Proving the ground-state spin of a seven-site cluster with 10 bonds as the repulsion varies

The seven sites have one orbital each, and the 10 bonds are 1–2–3–4–5, 1–4, 2–4, 2–5, 2–6, 3–7 and 4–6. The Hamiltonian is H = −t Σ hᵢⱼ + U Σ nᵢ↑nᵢ↓, where hᵢⱼ = Σσ (c†ᵢσ cⱼσ + h.c.) hops along a bond. Here t = 1, so energies are in units of t.

E(S) is the finite model's lowest energy with nine electrons and total spin S. Which spin is lowest at each point of 6 ≤ U ≤ 24?

Lower bounds are rounded down, intervals where the spin is proved are rounded inwards, and those that contain a crossing outwards. Percentages come from the printed intervals.

The one-electron levels are −3.405, −0.868, 0 (twice), 0.831, 1 and 2.442, so nine free electrons leave an open shell, with one in the orbital at 0.831. Values on a grid prove nothing in between, but each E is a minimum of functions linear in U, and so is concave. It therefore lies above the chord through any two lower bounds, between their points, and below the straight line ⟨H(U)⟩ of any one trial state, whose slope is that state's number of doubly occupied sites. The lower bounds below come from verified Cholesky factorizations (the numbers of multiplets are 490 for S = 1/2 and 224 for S = 3/2; 0.8 s in all), and the lines from the lowest state at each point, rounded upwards.

U | E(1/2) ≥ | line above E(1/2) | E(3/2) ≥ | line above E(3/2) | other spins ≥
6 | 7.1122 | −5.5782 + 2.1151U | 7.1254 | −5.5821 + 2.118U | 7.7269
7 | 9.2142 | −5.4189 + 2.0905U | 9.2294 | −5.4108 + 2.0915U | 9.7269
8 | 11.2955 | −5.2893 + 2.0732U | 11.3108 | −5.2678 + 2.0724U | 11.7269
10 | 15.4170 | −5.0873 + 2.0505U | 15.4285 | −5.0489 + 2.0478U | 15.7269
12 | 19.5031 | −4.9375 + 2.0368U | 19.5085 | −4.8932 + 2.0335U | 19.7269
16 | 27.6164 | −4.7327 + 2.0219U | 27.6091 | −4.6922 + 2.0189U | 27.7269
19 | 33.6722 | −4.6288 + 2.0159U | 33.6566 | −4.5959 + 2.0133U | 33.7269
24 | 43.7357 | −4.5084 + 2.0102U | 43.7090 | −4.4892 + 2.0083U | 43.7269

The lines above E(3/2) from U = 19 and 24 meet at U ≈ 21.340, at a height of 38.3679. The nearest rival chord, under E(1/2), is at 38.3819 there and clears both ends too, so S = 3/2 on that whole interval. Between U = 12 and 16, the chord under E(3/2) minus the line −4.9375 + 2.0368U above E(1/2) goes from 0.0044 to −0.0422, which gives S = 1/2 from 12 up to 12.37. Between U = 16 and 12, the chord under E(1/2) minus the line −4.6922 + 2.0189U above E(3/2) goes from 0.0062 to −0.0315, which gives S = 3/2 from 16 down to 15.35. The points were chosen one at a time, each near the middle of a stretch that was still open, skipping any where the two lowest E(S) nearly tie numerically at both ends. Using every interval's chords and the lines from its two ends, they decide this much:

point added | proved | share of the range left open
6 and 24 | S = 1/2 on (6, 6.15); S = 3/2 on (23.03, 24) | 94%
16 | S = 1/2 on (6, 6.19); S = 3/2 on (15.81, 17.55) and (20.12, 24) | 68%
12 | S = 1/2 on (6, 6.25) and (11.84, 12.37); S = 3/2 on (15.35, 17.55) and (20.12, 24) | 62%
8 | S = 1/2 on (6, 6.58), (7.26, 8.6) and (11.66, 12.37); S = 3/2 on (15.35, 17.55) and (20.12, 24) | 52%
10 | S = 1/2 on (6, 6.58) and (7.26, 12.37); S = 3/2 on (15.35, 17.55) and (20.12, 24) | 35%
19 | S = 1/2 on (6, 6.58) and (7.26, 12.37); S = 3/2 on (15.35, 24) | 20%
7 | S = 1/2 on (6, 12.37); S = 3/2 on (15.35, 24) | 17%

The doublet and the quartet cross somewhere in 12.37 ≤ U ≤ 15.35. At U = 12 their lines' slopes are 2.0368 and 2.0335, so raising U favours the quartet.